Temple and Schur bounds for Cu₄ as a square

All 4 sites are Cu²⁺ (s = 1/2). H = Σ J Sᵢ·Sⱼ over 4 bonds (model values, cm⁻¹):
J = 35 on 2–3
J = 30 on 1–4, 3–4
J = 26 on 1–2
Bound E(S), the lowest energy of total spin S, and find the ground state's spin.

Bounds are rounded outwards (lower ones down, upper ones up), and the squared elements w and the terms of Schur's sum are rounded up. Errors and differences come from the printed numbers.

With S(…) summing spins, H is H₀ = 30 S(1,3)·S(2,4) plus V = −4 S₁·S₂ + 5 S₂·S₃. If S(1,3) and S(2,4) have spins a and b, H₀ has Kambe's levels ε = −15 a(a+1) − 15 b(b+1) + 15 S(S+1). Piece by piece,
  −4 S₁·S₂ ≥ −4×(1/2)×(1/2) = −1
  5 S₂·S₃ ≥ −5×(1/2)×(1/2 + 1) = −3.75
So V ≥ −1 − 3.75 = −4.75.

By Weyl, a sector's nth level is at least its nth ε − 4.75; ρ is this bound for n = 2. Its first Kambe state has ⟨H⟩ = η ≥ E, where each bond of V adds J × projection factors × the dot product of the groups it joins. V's squared elements w to other states follow from 6j symbols, and only nonzero ones are listed. Temple gives E ≥ η − Σw/(ρ − η) if η < ρ. The Schur complement gives E ≥ L if L < ρ and Σ w/(ε − 4.75 − L) ≤ η − L.

S = 1, 3 multiplets: (a, b) = (1, 1) at ε = −30, (0, 1) at 0, (1, 0) at 0.
  η = −30 − 4×(1/2)×(1/2)×(−1) + 5×(1/2)×(1/2)×(−1) = −30.25, and ρ = −4.75.
  To (0, 1) at 0: w = (−4 − 5)²×1/8 = 10.125
  To (1, 0) at 0: w = (−4 + 5)²×1/8 = 0.125
  Temple: E ≥ −30.25 − 10.25/25.5 ≥ −30.652.
  Schur: L = −30.646 works, as 10.125/25.896 + 0.125/25.896 ≤ 0.391 + 0.0049 = 0.3959 ≤ 0.396.

S = 0, 2 multiplets: (a, b) = (1, 1) at ε = −60, (0, 0) at 0.
  η = −60 − 4×(1/2)×(1/2)×(−2) + 5×(1/2)×(1/2)×(−2) = −60.5, and ρ = −4.75.
  To (0, 0) at 0: w = (−4 − 5)²×3/16 < 15.19
  Temple: E ≥ −60.5 − 15.19/55.75 ≥ −60.773.
  Schur: L = −60.772 works, as 15.19/56.022 ≤ 0.2712 ≤ 0.272.

Diagonalization certifies −30.5924 ≤ E(1) ≤ −30.5923. Errors from that upper end, relative to η − E ≈ −30.25 + 30.5923 = 0.3423, with Schur and Ritz keeping the lowest Kambe states exactly:
  Weyl: ≥ −34.75 (1215%)
  Temple: ≥ −30.652 (17%)
  1 state: ≥ −30.646 (16%), ≤ −30.25 (100%)
With the true second level, about −2.04, in place of ρ, Temple's formula would give −30.25 − 10.25/28.21 ≈ −30.613, an error of 6.0%.

For other spins Weyl gives E(2) ≥ 25.25 from (1, 1). So S = 0 is lowest, by between −30.5924 + 60.5 = 29.9076 and −30.5923 + 60.772 = 30.1797 cm⁻¹.